Closed-form bounds for a C₁₉H₁₃ radical with four hexagons in the Hubbard model

The molecule is C₁₉H₁₃, with the SMILES [CH2]C1=C2C3=CC=CC=C3C=C3C=CC(=C)C(=C32)C=C1. Its 19 carbons, numbered in that order, have one π orbital each, and the 22 bonds are 1–2–…–15, 16–17, 18–19, 2–19, 3–17, 4–9, 11–17, 14–16 and 16–18. The Hamiltonian is H = −t Σ hᵢⱼ + U Σ nᵢ↑nᵢ↓, where hᵢⱼ = Σσ (c†ᵢσ cⱼσ + h.c.) hops along a bond. Here t = 1 and U = 1, so energies are in units of t.

We bracket E₀, the lowest energy of this finite lattice model with 19 π electrons, from the bond graph and its spectrum. Working figures are rounded, while bounds come from interval arithmetic.

Bounds are rounded outwards (lower ones down, upper ones up), and working figures to the nearest. Gaps and percentages come from the printed bounds, and a percentage after “at least” is rounded down.

The graph is bipartite, with the 10 atoms 1, 3, 5, 7, 9, 11, 13, 15, 16 and 19 on one sublattice and nine on the other, so by Lieb's theorem the ground state has spin 1/2. Its adjacency matrix A has one zero eigenvalue, and the others are ±x, where y = x² solves y⁹ − 22y⁸ + 198y⁷ − 953y⁶ + 2689y⁵ − 4580y⁴ + 4656y³ − 2665y² + 743y − 68 = 0. So x = 2.5571, 2.1192, 1.8778, 1.6029, 1.2366, 1.1590, 1.1058, 0.7835 and 0.4071. Dropping the repulsion gives E₀ ≥ −2Σx ≥ −25.699.

At half filling the repulsion equals 0.5Σ(nᵢ − 1)². Shared equally among each atom's bonds, it leaves 22 dimers, whose lowest states are singlets at w/2 − √(w²/4 + 4), with w the mean of 1/degree over the two ends.

degrees | bonds | w | energy ≥
1 and 3 | 2 | 2/3 | −1.6943
2 and 2 | 5 | 1/2 | −1.7656
2 and 3 | 8 | 5/12 | −1.8025
3 and 3 | 7 | 1/3 | −1.8403

These add up to −39.5187, worse than dropping the repulsion. Give each atom all of its repulsion and half of each hop. Its d neighbours act as one orbital with hopping √d/2, so that star's lowest energy is 0.25 − √(0.0625 + d). With two of degree 1, nine of degree 2 and eight of degree 3, E₀ ≥ −2×0.7808 − 9×1.1862 − 8×1.5000 = −24.2374.

Langer and Mattis's bound splits H − 4.75 by spin, into two copies of Tσ + 0.25Σsᵢ(nᵢσ − ½), where Tσ is one spin's hopping and sᵢ = 2nᵢ,−σ − 1 = ±1 is conserved. With s the diagonal matrix of those signs, each is at least −½tr√(A² + 0.0625 − 0.25(As + sA)). Changing sign on one sublattice reverses only the last term, so by concavity it can be dropped:
E₀ ≥ 4.75 − tr√(A² + 0.0625) ≈ 4.75 − 2(2.5693 + 2.1339 + 1.8944 + 1.6223 + 1.2616 + 1.1857 + 1.1337 + 0.8224 + 0.4777) − 0.25 = −21.7020, and the certified bound is E₀ ≥ −21.703.

For upper bounds, let the two spins fill the negative levels of −A with opposite staggered potentials ±Δ. At Δ = 0.05, with ω = √(x² + Δ²), each eigenvalue ±x contributes −x²/ω to the hopping energy and Δ/ω to the total staggered moment.

x | eigenvalues | ω | x²/ω | Δ/ω
2.5571 | 2 | 2.5576 | 2.5566 | 0.0195
2.1192 | 2 | 2.1198 | 2.1186 | 0.0236
1.8778 | 2 | 1.8785 | 1.8771 | 0.0266
1.6029 | 2 | 1.6037 | 1.6021 | 0.0312
1.2366 | 2 | 1.2376 | 1.2356 | 0.0404
1.1590 | 2 | 1.1601 | 1.1579 | 0.0431
1.1058 | 2 | 1.1069 | 1.1047 | 0.0452
0.7835 | 2 | 0.7851 | 0.7819 | 0.0637
0.4071 | 2 | 0.4102 | 0.4040 | 0.1219
0.0000 | 1 | 0.0500 | 0.0000 | 1.0000

The hopping energy is −25.6770, and the moment per atom is m = 0.09634. Each atom's double occupancy is (1 − mᵢ²)/4, and uneven moments only lower the total, so this spin-density wave's repulsion is at most 4.75(1 − m²) ≈ 4.7059, and E₀ ≤ −20.971. A self-consistent unrestricted determinant reaches −21.026, with |n↑ − n↓| = 0.51 (1), 0.33 (15), 0.17 (19), 0.15 (16), 0.08 (3), 0.07 (2), 0.06 (10, 14, 18), 0.05 (12, 13), 0.03 (11) and 0.02 (4, 5, 6, 7, 8, 9, 17) on the atoms in brackets.

A product of singlets puts the six-electron ground state on the hexagons {2, 3, 16, 17, 18, 19} and {4, 5, 6, 7, 8, 9} (at most −6.6011 each) and the two-electron one on 10–11, 12–13 and 14–15 (0.5 − √4.25 = −1.5616 each), and leaves one electron on atom 1. The other seven bonds average to zero, so E₀ ≤ −17.886.

With the unrestricted determinant, −21.703 ≤ E₀ ≤ −21.026, a gap of 3.2% of that state's binding energy from separate atoms. A matrix-product state of bond dimension 200 reaches −21.296, so at least 39% of that gap is on the upper side. Redoing the closed-form constructions at other U gives:

U | E₀ ≥ | ≤ spin-density wave | ≤ product of singlets | gap to the best of these
0.5 | −23.578 | −23.329 | −19.847 | 1.1%
2 | −18.579 | −16.360 | −14.527 | 14%
4 | −14.136 | −10.031 | −9.822 | 41%
8 | −9.209 | −5.362 | −5.512 | 67%
16 | −5.201 | −2.732 | −2.859 | 82%